One qubit and one mode with transverse coupling

With Pauli matrices X, Y, Z and an untruncated oscillator a, in units of a's quantum,
H = 0.5Z + a†a + 1.5X(a + a†).
Bound the ground energy E from below, by sums of squares and by constraints on the ground state's moments.

Bounds are rounded outwards (lower ones down, upper ones up). Gaps and percentages come from the printed numbers, unless stated otherwise.

H is real and commutes with Z(−1)^(a†a). A Ritz state with up to 16 quanta gives E ≤ −2.28790, which is S ≈ 1.79 below the uncoupled level at −0.500. Dropping the square A†A with A = 1.5X + a leaves −2.25 + 0.5Z, so E ≥ −2.7500, a gap of 0.26 S.

Any other squares A†A may be dropped too, if what remains acts on the qubit alone. Letting A combine a, a† and qubit operators of the same symmetry gives −2.4161, closing 72% of that gap. Further terms in A, the best pair first:
Za and Za†: −2.3323, 90% closed.

Rounded, such a certificate is H = R + Σ Qᵢⱼvᵢ†vⱼ, with Q positive semidefinite and given by its lower triangle:
v = (X, iY, a, a†, Za, Za†),
Q = [1.147; −0.272, 1.147; 0.705, −0.045, 0.478; 0.045, −0.045, 0, 0.022; −0.045, 0.705, 0.022, 0, 0.478; −0.045, 0.045, 0, −0.022, 0, 0.022].
Expanding reproduces H's terms with oscillators, here up to adjoints:
Xa: 0.705 + 0.045 + 0.705 + 0.045 = 1.5
a†a: 0.478 + 0.022 + 0.478 + 0.022 = 1
iYa: 0.045 − 0.045 + 0.045 − 0.045 = 0
Za†a: 2·0.022 − 2·0.022 = 0
What remains is R = −2.338, so E ≥ −2.338. This short version closes 89% of the first gap.

Allowing every A that is linear in the oscillator is the same as minimizing ⟨H⟩ over moments of degree 2 with all ⟨A†A⟩ ≥ 0, and gives −2.3323. An eigenstate also has ⟨[H, O]⟩ = 0, which that optimum violates. For example, with shares from unrounded bounds:
[H, Xa] = −1.5 − Xa + iYa has the mean 0.11. Imposed alone, it closes 31% of what is left.
[H, iYa] = −1.5Z + Xa − iYa − 3(Za² + Za†a) has the mean 0.11. Imposed alone, it closes under 1% of what is left.
A ground state has ⟨O†[H, O]⟩ ≥ 0 as well, since O cannot lower its energy. One case limits the fourth moment:
O = a²: ⟨3Xa†²a + 2a†²a²⟩ ≤ 0.

In the table O runs over the products whose commutator fits the degree, and ⟨Oᵢ†[H, Oⱼ]⟩ is a positive matrix.
constraints | moments | lower bound | gap/S | time
degree 2: squares | 7 | −2.3323 | 0.025 | 9 ms
and [H, O] | 7 | −2.2995 | 0.0065 | 10 ms
and O†[H, O] | 7 | −2.2995 | 0.0065 | 20 ms
degree 4: squares alone | 17 | −2.3323 | 0.025 | 20 ms
and O†[H, O] for O = a² | 17 | −2.2971 | 0.0051 | 20 ms
and [H, O] | 17 | −2.2915 | 0.0020 | 20 ms
and O†[H, O] | 17 | −2.2893 | 7.8e-4 | 30 ms
Squares of degree 4 alone gain nothing, as their quartic terms cannot cancel. The solver's residuals are bounded with the ground state's ‖aᵏψ‖ ≤ 1.5ᵏ, which follows from taking those powers for O. Maximizing ⟨H⟩ under the last row's constraints gives E ≤ −2.2816 with no trial state.

With ⟨H⟩ held below the Ritz bound, the sixth row encloses these moments of the equal mixture of ground states:
moment | first row's optimum (uncertified) | proved
⟨Z⟩ | −0.219 | [−0.17, −0.14]
⟨Xa⟩ | −1.447 | [−1.46, −1.43]
⟨a²⟩ | 2.170 | [2.14, 2.19]
⟨a†a⟩ | 2.117 | [2.08, 2.16]